The vertical singlet–triplet gap of pyracylene, by partitioning

Pyracylene, C₁₄H₈, has the SMILES C1=Cc2ccc3C=Cc4ccc1c2c34, whose order numbers its heavy atoms. It is held planar, with these (y, z) in Å and their images under y → −y and z → −z: C1 (0.68, 2.85), C3 (−1.18, 1.44), C4 (−2.37, 0.73), C13 (0, 0.68). Hydrogens lie on the outer bisectors, with C–H = 1.09 Å. Ĥ is the Coulomb Hamiltonian of 8 of its 14 valence π electrons (84 electrons in all are frozen) in 9 orbitals: π₄² π₅² π₆² π₇² of Hartree–Fock (RHF) in 6-31G, and the lowest 5 of the 7 virtual π combinations closest to the STO-3G space. Its rounded integrals define a finite-basis problem, not the continuum one. Energies are in mEh, with totals counted from E(RHF) = −534.571 Eh. The Fock levels are π₄ −367, π₅ −316 (21% each on C13 and C14), π₆ −312, π₇ −275, π₈ 90, π₉ 217 (19% each on C13 and C14), π₁₀ 234, π₁₁ 312 and π₁₂ 359. Percentages are uncertified weights of orbitals on atoms and, below, of vectors in excitations i → a of the RHF determinant (only the largest are listed). The active orbitals are then relaxed to minimize the mean energy of the two states below (CASSCF), and keep their names.

Bound G = E(triplet) − E(singlet) between the lowest states of each spin in these orbitals (labels in D₂h), from growing sets of perturbatively selected configurations. Bounds are rounded outwards. Widths are taken from the printed bounds; other table entries, intermediate steps and diagnostics use unrounded values.

As an exception, the bounds on G come from the printed bounds on the two energies. The Ritz bound U is rounded up.

Each set starts from the heaviest configuration in its spin's lowest state, as found by an untimed diagonalization. The kept configurations give a Ritz bound U, with residual r. Replacing Ĥ's block among the others by anything smaller gives a lower bound, as a small Schur complement. Two choices are a flat floor q, and a scaled diagonal U + κ(D − U), with D each configuration's mean energy. The best q and κ are found from that whole block, and proved by Cholesky factorizations. For small r, the scaled bound is usually about U − e₂/κ, where e₂ = Σr²/(D − U) is the second-order correction.

The singlet (1368 ¹Ag states) starts from RHF's occupations. Its largest second-order terms are 9.99 (π₅ π₆ → π₈ π₉), 6.44 (π₅² → π₉²) and 6.09 (π₄ π₇ → π₁₀ π₁₂). With a residual norm of 214.35 and q = 105, the flat bound is 52.86 − √(52.14² + 214.35²) ≈ −167.8.
kept | ms | U | ‖r‖ | q | flat bound | e₂ | κ | scaled bound | state that limits κ
1 | 930 | 0.8 | 214 | 105 | −167.8 | 76.2 | 0.26 | −147.6 | 50% π₇² → π₈²
7 | 1100 | −23.1 | 179 | 114 | −147.4 | 45.0 | 0.31 | −123.1 | 43% π₇² → π₈²
25 | 1100 | −55.6 | 116 | 197 | −105.7 | 15.4 | 0.50 | −85.6 | 10% π₆ π₇² → π₈² π₁₀
90 | 800 | −68.3 | 68.8 | 217 | −90.8 | 3.99 | 0.54 | −76.8 | 11% π₆ π₇² → π₈² π₁₀
253 | 840 | −71.2 | 37.9 | 236 | −76.6 | 1.10 | 0.63 | −73.1 | 11% π₅ π₆ π₇ → π₈ π₁₀²
617 | 1600 | −72.26 | 14.5 | 259 | −73.00 | 0.133 | 0.71 | −72.46 | 11% π₄ π₅ π₆² π₇ → π₈² π₉ π₁₂²
With 253 kept, the scaled bound is 0.70 under the uncertified −72.400, and the flat one 4.2. Plain U − e₂ is no bound: with 7 kept it gives −68.1, above that −72.400.

The triplet (1900 ³B₃g states) starts from π₇ → π₈. Its largest second-order terms are 18.7 (π₄ → π₁₀), 8.61 (π₄ π₆ → π₈²) and 8.58 (π₆ π₇ → π₈ π₁₀). With a residual norm of 216.26 and q = 173, the flat bound is 136.66 − √(36.34² + 216.26²) ≈ −82.7.
kept | ms | U | ‖r‖ | q | flat bound | e₂ | κ | scaled bound | state that limits κ
1 | 2900 | 100.4 | 216 | 173 | −82.7 | 108 | 0.24 | −65.9 | 39% π₄ → π₁₀
7 | 2600 | 69.2 | 186 | 233 | −54.2 | 57.9 | 0.39 | −34.4 | 31% π₇² → π₈ π₉
35 | 2500 | 39.8 | 135 | 242 | −33.9 | 25.1 | 0.45 | −11.3 | 36% π₇² → π₈ π₉
117 | 1900 | 19.8 | 83.7 | 253 | −15.7 | 6.92 | 0.54 | 5.5 | 37% π₅ π₆ → π₈²
334 | 2000 | 14.7 | 51.1 | 463 | 8.1 | 2.24 | 0.62 | 10.7 | 7.1% π₅ π₆ π₇² → π₈² π₁₂²
855 | 3700 | 12.56 | 20.1 | 655 | 11.88 | 0.285 | 0.71 | 12.13 | 6.0% π₄ π₅² π₆ π₇ → π₈² π₁₀ π₁₁ π₁₂
With 334 kept, the scaled bound is 1.6 under the uncertified 12.251, and the flat one 4.2. Plain U − e₂ is no bound: with 35 kept it gives 14.7, above that 12.251. Ignoring the signs outside the kept 334, as Gershgorin's discs do, would cut κ from 0.62 to −0.42.

Factorizations show that no other symmetry of either spin in this space falls below its bound. Row by row, with the better lower bound, G lies in [−66.7, 248.0], [−11.3, 192.3], [44.3, 125.4], [73.8, 96.6], [81.9, 87.8] and [84.39, 85.02]. The last is [2.296, 2.314] eV, with a width of 0.74% of the uncertified |G| = 84.65 mEh. In this space the singlet is lower, as row 3 is the first to show.